Sharing the kinetic energy among the terms of the potential 0.25√r + 10r³ + r⁶ in two dimensions

In the continuum in two dimensions, H = −∇² + V(r) (ħ = 1, mass ½), with V(r) = 0.25√r + 10r³ + r⁶. Bound the lowest level E for |m| = 1 and |m| = 2 by splitting H into three one-term problems. Errors, in brackets, are relative to the kinetic energy.

Bounds are rounded outwards (lower ones down, upper ones up), and the scaled levels ε are rounded down. Errors come from the printed numbers.

Give each term a share x of T = −∇². The lowest level of a sum is at least the sum of the lowest levels, which by scaling are 0.25^(4/5) x^(1/5) ε for 0.25√r, 10^(2/5) x^(3/5) ε for 10r³ and x^(3/4) ε for r⁶. Each ε is the level for coefficients of unit size. It depends on λ, where the centrifugal term is (λ² − ¼)/r². Validated node counts bound ε from below. The best shares make ⟨T⟩ equal in the pieces' own ground states. Next, λ²/r² can have its own shares y, so that a piece's kinetic part is proportional to x(−d²/dr² − 1/(4r²)) + yλ²/r², and its own λ is λ√(y/x). The best y make the pieces agree on ⟨1/r²⟩ too. Moments are uncertified, as is a piece's slack, which is its energy in the true state minus its lowest level. Errors are measured from the middle of the true level's interval.

For |m| = 1, λ = 1, and the true level has 12.65429 < E < 12.65430, ⟨T⟩ ≈ 7.72 and ⟨1/r²⟩ ≈ 3.64. With ε = 2.08626, 4.78991 and 6.29849, equal shares give 0.552 + 6.224 + 2.763, or E ≥ 9.53 (40%), and ⟨T⟩ ≈ 0.331, 11.2 and 6.22. Shares 0.00654, 0.85146 and 0.142 give 0.2517 + 10.9251 + 1.4570, or E ≥ 12.633 (0.28%), with ⟨T⟩ ≈ 7.70, 7.70 and 7.70, and ⟨1/r²⟩ ≈ 4.26, 3.68 and 3.37. With both kinds of share:
term | x | y | own λ | ε | level | ⟨1/r²⟩ | share of slack
0.25√r | 0.0046 | 0.0088 | 1.3831 | 2.2531 | 0.25333 | 3.64 | 6%
10r³ | 0.8354 | 0.8682 | 1.0194 | 4.84333 | 10.92146 | 3.64 | 19%
r⁶ | 0.16 | 0.123 | 0.87678 | 5.79549 | 1.46616 | 3.63 | 75%
This sums to E ≥ 12.640 (0.19%), so y removes 33% of the error. The radial function r exp(−½(r/b)²) has ⟨H⟩ ≈ 2/b² + 0.283251√b + 33.2335b³ + 24b⁶. At b = 0.507 that is 7.78062 + 0.20169 + 4.33112 + 0.40762, so E ≤ 12.722 (0.88%). The radial function r exp(−½(r/b)^2.3) has ⟨H⟩ ≈ 2.567087/b² + 0.267934√b + 22.72056b³ + 10.3021b⁶. At b = 0.577 that is 7.71061 + 0.20352 + 4.36462 + 0.38017, so E ≤ 12.6590 (0.061%).

For |m| = 2, λ = 2, and the true level has 20.29528 < E < 20.29529, ⟨T⟩ ≈ 12.5 and ⟨1/r²⟩ ≈ 1.99. With ε = 2.48857, 7.64711 and 10.8219, equal shares give 0.66 + 9.94 + 4.75, or E ≥ 15.3 (40%), and ⟨T⟩ ≈ 0.395, 17.9 and 10.7. Shares 0.00445, 0.81755 and 0.178 give 0.2780 + 17.0218 + 2.9656, or E ≥ 20.265 (0.24%), with ⟨T⟩ ≈ 12.5, 12.5 and 12.5, and ⟨1/r²⟩ ≈ 2.23, 2.01 and 1.88. With both kinds of share:
term | x | y | own λ | ε | level | ⟨1/r²⟩
0.25√r | 0.0027 | 0.00548 | 2.8493 | 2.7667 | 0.2796 | 1.99
10r³ | 0.7873 | 0.83452 | 2.0591 | 7.82233 | 17.0224 | 1.99
r⁶ | 0.21 | 0.16 | 1.7457 | 9.60092 | 2.9784 | 1.99
This sums to E ≥ 20.280 (0.12%), so y removes 50% of the error. The radial function r² exp(−½(r/b)^2.3) has ⟨H⟩ ≈ 4.0130176/b² + 0.297756√b + 37.421242b³ + 23.25822b⁶. At b = 0.566 that is 12.526744 + 0.224011 + 6.785276 + 0.764672, so E ≤ 20.3008 (0.044%).